Which of P, Q, G, T1 and T2 are needed: 7 electrons in 6 orbitals of CoO at 1.41 Å

CoO, with its nuclei 1.41 Å apart along z. We keep 7 electrons in 6 atom-centred combinations of ROHF/def2-SVP orbitals of the doublet, and freeze the other 28. They are 1 = dz²(Co→O), 2 = sp(O→Co), 3 = dx²−y²(Co), 4 = dyz(Co), 5 = py(O), 6 = s(Co).

H = Σ h_pq E_pq + ½ Σ (pq|rs)(E_pq E_rs − δ_qr E_ps), where E_pq = a_p†a_q + b_p†b_q, and a and b annihilate up and down electrons. Our bounds are for this finite model, defined by these rounded integrals, with h_pq = h_qp, (pq|rs) = (qp|rs) = (rs|pq) and all others zero. Repulsion integrals under 4 were replaced by their mean field. All energies are in millihartree.
h11 = −4030, h22 = −3927, h33 = −4021, h44 = −4169, h55 = −3268, h66 = −2307, h12 = −343, h13 = −156, h16 = 545, h23 = −56, h26 = −91, h36 = −147, h45 = −108
(11|11) = 878, (11|22) = 452, (11|33) = 810, (11|44) = 851, (11|55) = 360, (11|66) = 390, (22|22) = 917, (22|33) = 417, (22|44) = 442, (22|55) = 692, (22|66) = 296, (33|33) = 916, (33|44) = 871, (33|55) = 350, (33|66) = 397, (44|44) = 943, (44|55) = 363, (44|66) = 396, (55|55) = 681, (55|66) = 274, (66|66) = 296
(12|12) = 14, (13|13) = 35, (14|14) = 35, (16|16) = 36, (24|24) = 6, (25|25) = 56, (26|26) = 6, (34|34) = 30, (36|36) = 15, (45|45) = 7, (46|46) = 9, (56|56) = 9
(11|12) = −9, (11|13) = 28, (11|16) = −133, (11|23) = −4, (11|26) = 22, (11|36) = 47, (11|45) = −25, (22|12) = 49, (22|13) = 17, (22|16) = −49, (22|23) = 23, (22|26) = −21, (22|36) = 9, (22|45) = 34, (33|12) = −14, (33|13) = 20, (33|16) = −120, (33|23) = −12, (33|26) = 26, (33|36) = 55, (33|45) = −28, (44|12) = −10, (44|13) = 39, (44|16) = −126, (44|23) = −11, (44|26) = 24, (44|36) = 47, (44|45) = −31, (55|12) = 25, (55|13) = 8, (55|16) = −31, (55|23) = 10, (55|26) = −6, (55|45) = 29, (66|16) = −32, (66|26) = 10, (66|36) = 13, (66|45) = −5
(12|16) = 4, (12|45) = 7, (13|36) = −7, (14|25) = 7, (14|34) = −12, (14|46) = −7, (15|25) = 7, (16|26) = −5, (16|36) = −12, (16|45) = 5, (24|25) = 12, (34|46) = 4

We want the energy E of the lowest doublet to within 3. In which order should the standard conditions be added, and which make others redundant? The variational 2-RDM (two-electron reduced density matrix) lower bound, or bootstrap, is a semidefinite program. Its unknowns are the one- and two-body moments (expectation values), and it minimizes ⟨H⟩ under conditions that the true state meets. The moments that it finds, the minimizer, need not be those of any state. They can be taken real, and averaged over spin rotations and the changes of orbitals' signs that leave H unchanged. For an open shell, averaging over rotations makes the program smaller but the bound weaker. They obey the sum rules ⟨N⟩ = 7, ⟨E_pq N⟩ = 7⟨E_pq⟩ and ⟨S²⟩ = ¾. The usual conditions are ⟨O†O⟩ ≥ 0 for every O that removes two electrons (the P condition), adds two (Q) or moves one (G), and each splits into a singlet and a triplet block by the spin of O. We start with G alone. We leave aside doublet T2, which is by far the largest block. At each step we try several further conditions, and keep the cheapest that meets the target, or else the cheapest that gains at least nine tenths as much as the best.

For orbital 1, say, α1 = a1†a1, β1 = b1†b1, α1′ = 1 − α1, n1 = E11, m1 = 2 − n1, q1 = n1 − 1, S1 is its spin, and z1 and s1 project on zero and single occupation. A configuration lists the number of electrons in each orbital. The upper bound comes from a trial state, here the lowest doublet eigenvector, at −15668.840. Its main configurations, with their weights rounded down, are 022111 17.3%, 121111 13.9%, 112111 12.2%, 112021 8.1%, 122110 7.8%, 021112 4.6%. Numbers are computed in floating point unless they are called proved. Proved bounds are rounded outwards. Unproved energies and gains can be off by 1 in their last digit, as we round them so that they add up. Working uses the printed numbers, an expectation value given without working uses the unrounded moments, and a 0 may be a small number rounded.

Step 1. G alone gives −15758.570, which leaves a gap of 89.730. We show a few of the moments, rounded, in units of 10⁻³. We mostly pick ones that differ a lot from the trial state's, or that a test below depends on.
moment | meaning | trial state | minimizer
q4 | excess electrons in dyz(Co) | −161 | 206
z3 | dx²−y²(Co) empty | 9 | −91
q2m3 | excess electrons in sp(O→Co) times holes in dx²−y²(Co) | 243 | 312
S3·S5 | spin correlation of dx²−y²(Co) and py(O) | −58 | −204
E21 | an electron from dz²(Co→O) to sp(O→Co) | 664 | 719
E23 | an electron from dx²−y²(Co) to sp(O→Co) | −64 | 65
E43² | a pair from dx²−y²(Co) to dyz(Co) | −71 | −305
Against the trial state, the minimizer changes the terms of H that move no electrons by −123.22. Among the others, it saves most on moving an electron from dz²(Co→O) to sp(O→Co) (−28.67), then an electron from dx²−y²(Co) to sp(O→Co) (−13.26).

To find the numbered tests, we scan thousands of simple inequalities at the minimizer, and pick a few that it breaks, favouring short ones with a large estimated gain.

(1) This tests the amplitude for moving a pair from dx²−y²(Co) to dyz(Co) with the Q operators u = a3†b3† and v = a4†b4†.
⟨u†u⟩ = ⟨α3′β3′⟩ = −91, which is already impossible
⟨v†v⟩ = ⟨α4′β4′⟩ = ⟨1 − α4 − β4 + α4β4⟩ = 1000 − 603 − 603 + 209 = 3
⟨u†v⟩ = ⟨a4†b4†b3a3⟩ = −152
For O = 2u + v, ⟨O†O⟩ = 4(−91) + 3 + 4(−152) = −969, which is impossible. The trial state gives 131.

(2) An odd number of electrons in dz²(Co→O) and sp(O→Co) leaves a net spin. With Y = q1 + q2 − 2 m3 + 1 and T = S1 + S2, Y + 2Tz is odd, so its square is at least 1, and averaging over rotations gives 3Y² + 4T² ≥ 3.
⟨Y²⟩ = ⟨3 + 2 q1 + 2 q2 − s1 − s2 + 8 z3 + 2 q1q2 − 4 q1m3 − 4 q2m3⟩ = 3000 + 2(−154) + 2(472) − 653 − 508 + 8(−91) + 2(−318) − 4(−85) − 4(312) = 203
⟨T²⟩ = ⟨¾ s1 + ¾ s2 + 2 S1·S2⟩ = ¾(653) + ¾(508) + 2(−296) ≈ 279
⟨3Y² + 4T² − 3⟩ = 3(203) + 4(279) − 3000 = −1275, which is impossible. The trial state gives 2115.

Erdahl's T1 condition is ⟨O†O + OO†⟩ ≥ 0 for any sum O of products of three annihilators. The three-body terms cancel. T2 is like T1, but for products of a creator followed by two annihilators. Doublet or quartet limits O to that spin.
A condition's cost is its number of Lagrange multipliers: one for an equation or inequality, and r(r + 1)/2 for each spin block with r rows, which makes 2034 for P, Q and G. Its least eigenvalue is that of its matrix at the current minimizer, in the moments' units, with a row for each distinct product of operators. Its gain is the rise in the bound when we add it and solve again.
condition | cost | least eigenvalue | gain
singlet P | 231 | −408 | 22.362
triplet P | 120 | −19 | 0.410
singlet Q | 231 | −438 | 42.074
triplet Q | 120 | −46 | 10.712
doublet T1 | 2485 | −414 | 41.155
quartet T1 | 210 | −36 | 3.623
quartet T2 | 4095 | −241 | 23.773
We keep singlet Q, and the gap falls to 47.656.

Step 2.
moment | meaning | trial state | minimizer
m3 | holes in dx²−y²(Co) | 386 | 555
q4 | excess electrons in dyz(Co) | −161 | 40
S1·S2 | spin correlation of dz²(Co→O) and sp(O→Co) | −198 | −244
S2·S6 | spin correlation of sp(O→Co) and s(Co) | −76 | −116
E21 | an electron from dz²(Co→O) to sp(O→Co) | 664 | 693

(3) This tests a diagonal element of T1 on dz²(Co→O), sp(O→Co) and s(Co), with u = a1a2a6, writing (u,v) for ⟨u†v + vu†⟩.
(u,u) = ⟨α1α2α6 + α1′α2′α6′⟩ = ⟨1 − α1 − α2 − α6 + α1α2 + α1α6 + α2α6⟩ = 1000 − 438 − 751 − 419 + 180 + 121 + 279 = −28, which is impossible. The trial state gives 4.6.

(4) This tests the spins and occupations of dyz(Co) and py(O) with the Q operators u = a4†b5† and v = b4†a5†.
⟨u†u⟩ = ⟨α4′β5′⟩ = ⟨1 − α4 − β5 + α4β5⟩ = 1000 − 520 − 650 + 411 = 241
⟨v†v⟩ = ⟨β4′α5′⟩ = ⟨1 − β4 − α5 + β4α5⟩ = 1000 − 520 − 650 + 411 = 241
⟨u†v⟩ = ⟨−a4†b5†b4a5⟩ = −276
For O = u + v, ⟨O†O⟩ = 241 + 241 + 2(−276) = −70, which is impossible. The trial state gives 13.6.

condition | cost | least eigenvalue | gain
singlet P | 231 | −121 | 6.036
triplet P | 120 | −16 | 0.355
triplet Q | 120 | −35 | 13.325
doublet T1 | 2485 | −154 | 17.128
quartet T1 | 210 | −35 | 2.974
quartet T2 | 4095 | −62 | 17.240
The last addition has raised the gain of triplet Q from 10.712 to 13.325. We keep doublet T1, and the gap falls to 30.528.

Step 3.
moment | meaning | trial state | minimizer
q4 | excess electrons in dyz(Co) | −161 | 38
q6 | excess electrons in s(Co) | −57 | −177
S1·S2 | spin correlation of dz²(Co→O) and sp(O→Co) | −198 | −271
E21 | an electron from dz²(Co→O) to sp(O→Co) | 664 | 691
E54m4 | an electron from dyz(Co) to py(O), times holes in dyz(Co) | 507 | 349

(5) This tests the amplitude for moving an electron from dyz(Co) to py(O) with the T2 operators u = b5†a4a5, v = b4†a4a5 and w = b3†a3a4.
(u,u) = ⟨α4α5β5′ + α4′α5′β5⟩ = ⟨β5 + α4α5 − α4β5 − α5β5⟩ = 657 + 152 − 416 − 361 = 32
(v,v) = ⟨α4β4′α5 + α4′β4α5′⟩ = ⟨β4 − α4β4 + α4α5 − β4α5⟩ = 519 − 176 + 152 − 416 = 79
(w,w) = ⟨α3β3′α4 + α3′β3α4′⟩ = ⟨α3′ − α3′β3′ − α3′α4 + β3′α4⟩ = 279 − 8 − 143 + 204 = 332
(u,v) = ⟨b5†b4 − b5†b4α4 − b5†b4α5⟩ = 338 − 164 − 232 = −58
(u,w) = ⟨a3†b5†b3a5⟩ = 68
(v,w) = ⟨a5†b3†b4a3⟩ = 12
For O = 6u + 4v − w, (O,O) = 36(32) + 16(79) + 332 + 48(−58) − 12(68) − 8(12) = −948, which is impossible. The trial state gives 446.

(6) This tests the spins and occupations of dz²(Co→O) and sp(O→Co) with the Q operators u = a1†b2† and v = b1†a2†.
⟨u†u⟩ = ⟨α1′β2′⟩ = ⟨1 − α1 − β2 + α1β2⟩ = 1000 − 444 − 748 + 360 = 168
⟨v†v⟩ = ⟨β1′α2′⟩ = ⟨1 − β1 − α2 + β1α2⟩ = 1000 − 444 − 748 + 360 = 168
⟨u†v⟩ = ⟨−a1†b2†b1a2⟩ = −180
For O = u + v, ⟨O†O⟩ = 168 + 168 + 2(−180) = −24, which is impossible. The trial state gives 4.7.

condition | cost | least eigenvalue | gain
singlet P | 231 | −4.0 | 0.158
triplet P | 120 | 4.4 | 0.000
triplet Q | 120 | −24 | 9.716
quartet T1 | 210 | −20 | 2.710
quartet T2 | 4095 | −32 | 10.706
The last addition has cut the gain of singlet P from 6.036 to 0.158. We keep triplet Q, and the gap falls to 20.812.

Step 4.
moment | meaning | trial state | minimizer
q4 | excess electrons in dyz(Co) | −161 | 3
S1·S2 | spin correlation of dz²(Co→O) and sp(O→Co) | −198 | −236
S3·S5 | spin correlation of dx²−y²(Co) and py(O) | −58 | −150
E23 | an electron from dx²−y²(Co) to sp(O→Co) | −64 | −15
E54m4 | an electron from dyz(Co) to py(O), times holes in dyz(Co) | 507 | 360
Against the trial state, the minimizer changes the terms of H that move no electrons by −41.64. Among the others, it saves most on moving an electron from dx²−y²(Co) to sp(O→Co) (−5.19), then an electron from dz²(Co→O) to sp(O→Co) (−4.48), then an electron from dz²(Co→O) to s(Co) (−1.66).

(7) This tests the amplitude for moving an electron from dx²−y²(Co) to dz²(Co→O) with the T1 operators u = a1a2a6 and v = a2a3a6.
(u,u) = ⟨α1α2α6 + α1′α2′α6′⟩ = ⟨1 − α1 − α2 − α6 + α1α2 + α1α6 + α2α6⟩ = 1000 − 436 − 760 − 460 + 199 + 143 + 312 = −2, which is already impossible
(v,v) = ⟨α2α3α6 + α2′α3′α6′⟩ = ⟨α3′ − α2α3′ + α2α6 − α3′α6⟩ = 283 − 232 + 312 − 176 = 187
(u,v) = ⟨a1†a3 − a1†a3α2 − a1†a3α6⟩ = 74 − 62 − (−8) = 20
For O = 9u − v, (O,O) = 81(−2) + 187 − 18(20) = −335, which is impossible. The trial state gives 199.

(8) This tests the amplitude for moving an electron from dyz(Co) to py(O) with the T2 operators u = b5†a4a5, v = b4†a4a5 and w = b3†a3a4.
(u,u) = ⟨α4α5β5′ + α4′α5′β5⟩ = ⟨β5 + α4α5 − α4β5 − α5β5⟩ = 626 + 128 − 404 − 300 = 50
(v,v) = ⟨α4β4′α5 + α4′β4α5′⟩ = ⟨β4 − α4β4 + α4α5 − β4α5⟩ = 502 − 152 + 128 − 404 = 74
(w,w) = ⟨α3β3′α4 + α3′β3α4′⟩ = ⟨α3′ − α3′β3′ − α3′α4 + β3′α4⟩ = 283 − 7 − 140 + 204 = 340
(u,v) = ⟨b5†b4 − b5†b4α4 − b5†b4α5⟩ = 343 − 163 − 232 = −52
(u,w) = ⟨a3†b5†b3a5⟩ = 100
(v,w) = ⟨a5†b3†b4a3⟩ = 13
For O = 3u + 2v − w, (O,O) = 9(50) + 4(74) + 340 + 12(−52) − 6(100) − 4(13) = −190, which is impossible. The trial state gives 157.

condition | cost | least eigenvalue | gain
singlet P | 231 | 0.47 | 0.000
triplet P | 120 | 7.2 | 0.000
quartet T1 | 210 | −6.3 | 0.595
quartet T2 | 4095 | −39 | 5.239
We keep quartet T2, and the gap falls to 15.573.

In one more step we solve with 3 conditions, but the one that we would keep narrows the gap by under 1%. We stop without it.

The bound falls short of the target.

T2′ extends T2 by letting each of its two squares add its own single annihilators, on any of the same orbitals, to O.
We are left with singlet G, triplet G, singlet Q, doublet T1, triplet Q and quartet T2, which cost 8263 and leave 15.573. For comparison, P, Q and G leave 27.917, and all nine blocks leave 15.483. Adding all of T2′ to those, at a cost of 30201, would leave 4.378.

For the member of the multiplet with Sz = S, which S₊ annihilates, instead of the average over rotations, P, Q and G alone would cost 5772 and leave an energy gap of 16.632.

For the conditions that we kept, the Lagrange multipliers write H as a constant plus terms with nonnegative expectation values (a sum-of-squares certificate, too long to print). Rounding them and the trial state, checking in exact arithmetic and rounding the result outwards proves −15684.414 ≤ E ≤ −15668.840.
Evaluating the certificate in the trial state shows where the remaining gap is, rounded so as to add up: 6.377 in singlet G, 0.223 in triplet G, 1.144 in singlet Q, 3.740 in doublet T1, 1.675 in triplet Q and 2.414 in quartet T2.